The hyperfine ground state of a manganese ion with 31 nuclei

A spin 5/2, S₁, has H = Σ A S₁·I (model values, MHz) with 2 × ¹⁴N (I = 1, A = 40), 12 × ¹⁴N (I = 1, A = 6), 12 × ¹⁴N (I = 1, A = 4), 4 × ³⁵Cl (I = 3/2, A = 1) and 1 × ⁵⁵Mn (I = 5/2, A = −60). Bound the lowest energy E₀.

Bounds are rounded outwards (lower ones down, upper ones up), term by term in the sums for δ. Errors come from the printed bounds.

E₀ is at least the sum of the minima of H's parts, and for spins a ≤ b a dot product lies between −a(b+1) and ab. Nucleus by nucleus, E₀ ≥ −2×40×1×(5/2 + 1) − 12×6×1×(5/2 + 1) − 12×4×1×(5/2 + 1) − 4×1×(3/2)×(5/2 + 1) − 60×(5/2)×(5/2) = −1096.

Call the groups' total spins S₂ to S₆. A star of bonds has no sign problem, so by Perron–Frobenius the ground state has each at its largest size, K = 2×1 = 2 for S₂, 12×1 = 12 for S₃, 12×1 = 12 for S₄, 4×3/2 = 6 for S₅ and 5/2 for S₆. Lieb–Mattis gives its total spin, S = |2 + 12 + 12 + 6 − 5/2 − 5/2| = 27. The collinear state gives E₀ ≤ −(5/2)×(40×2 + 6×12 + 4×12 + 1×6 + 60×5/2) = −890, and group by group E₀ ≥ −40×2×(5/2 + 1) − 6×(5/2)×(12 + 1) − 4×(5/2)×(12 + 1) − 1×(5/2)×(6 + 1) − 60×(5/2)×(5/2) = −997.5.

Slice the couplings into nested layers, each with one coupling to a sum of spins S(…):
  34 S₁·S₂ ≥ −34×2×(5/2 + 1) = −238
  2 S₁·S(2,3) ≥ −2×(5/2)×(14 + 1) = −75
  3 S₁·S(2,3,4) ≥ −3×(5/2)×(26 + 1) = −202.5
  S₁·S(2,3,4,5) ≥ −1×(5/2)×(32 + 1) = −82.5
  −60 S₁·S₆ ≥ −60×(5/2)×(5/2) = −375
So E₀ ≥ −973.

The negative couplings give at least −375, and the positive ones can be treated better. Split S₁ into 5 spins 1/2, and minimize each alone. For spin 1/2 and A > 0 the ground state has every group up and the central spin down, mixed with single flip-flops. Its energy is −ΣAK/2 − δ, where the secular equation reads δ = Σ A²K/(2ΣAK + 2δ − A). Here 2ΣAK = 412 and A²K = 40²×2 = 3200, 6²×12 = 432, 4²×12 = 192, 1²×6 = 6. The right side falls with δ, so upper and lower bounds alternate, starting from half the largest A:
  δ ≤ 20 gives δ ≥ 3200/412 + 432/446 + 192/448 + 6/451 ≥ 7.766 + 0.968 + 0.428 + 0.013 = 9.175
  δ ≥ 9.175 gives δ ≤ 3200/390.35 + 432/424.35 + 192/426.35 + 6/429.35 ≤ 8.198 + 1.019 + 0.451 + 0.014 = 9.682
  δ ≤ 9.682 gives δ ≥ 3200/391.364 + 432/425.364 + 192/427.364 + 6/430.364 ≥ 8.1765 + 1.0156 + 0.4492 + 0.0139 = 9.6552
  δ ≥ 9.6552 gives δ ≤ 3200/391.3104 + 432/425.3104 + 192/427.3104 + 6/430.3104 ≤ 8.1777 + 1.0158 + 0.4494 + 0.014 = 9.6569
So E₀ ≥ −375 − 5×(412/4 + 9.6569) = −938.2845.

From above, couple spins of sizes a and b to c (a ⊗ b → c), step by step. In a coupled state Sᵢ acts as gᵢS(X) (projection theorem), with g = 1 at first. Joining X to Y adds the energy G times the product S(X)·S(Y), where G = Σ A gᵢgⱼ over the bonds between them:
  Align S(1,6) to 5: g = 1/2, inner bonds −60×6.25 = −375.
  Align S(3,4) to 24: g = 1/2.
  S(1,6) with S₂, 5 ⊗ 2 → 3: product (12 − 30 − 6)/2 = −12, G = 40×(1/2) = 20, energy −240; g scales by (30 − 12)/12 = 3/2 and −1/2.
  S(1,2,6) with S(3,4), 3 ⊗ 24 → 21: product (462 − 12 − 600)/2 = −75, G = 6×(1/2)×(3/4) + 4×(1/2)×(3/4) = 3.75, energy −281.25; g scales by (12 − 75)/462 = −3/22 and 25/22.
  S(1,2,3,4,6) with S₅, 21 ⊗ 6 → 27: product (756 − 462 − 42)/2 = 126, G = 1×(−9/88) = −9/88, energy −567/44.
So E₀ ≤ −375 − 240 − 281.25 − 567/44 = −20001/22, with S = 27.

Diagonalizing 2499 states certifies −925.97 ≤ E₀ ≤ −925.96 MHz. Measured from the upper end, and relative to the 35.96 that it gains below the collinear state, the errors are 473% for nuclei, 199% for groups, 131% for layers, 34% for δ and 47% for the coupled state. At total Sᶻ = 27, ⟨Sᶻ⟩ ≈ −2.325 for S₁, 1.837 for S₂, 11.904 for S₃, 11.952 for S₄, 5.998 for S₅ and −2.366 for S₆.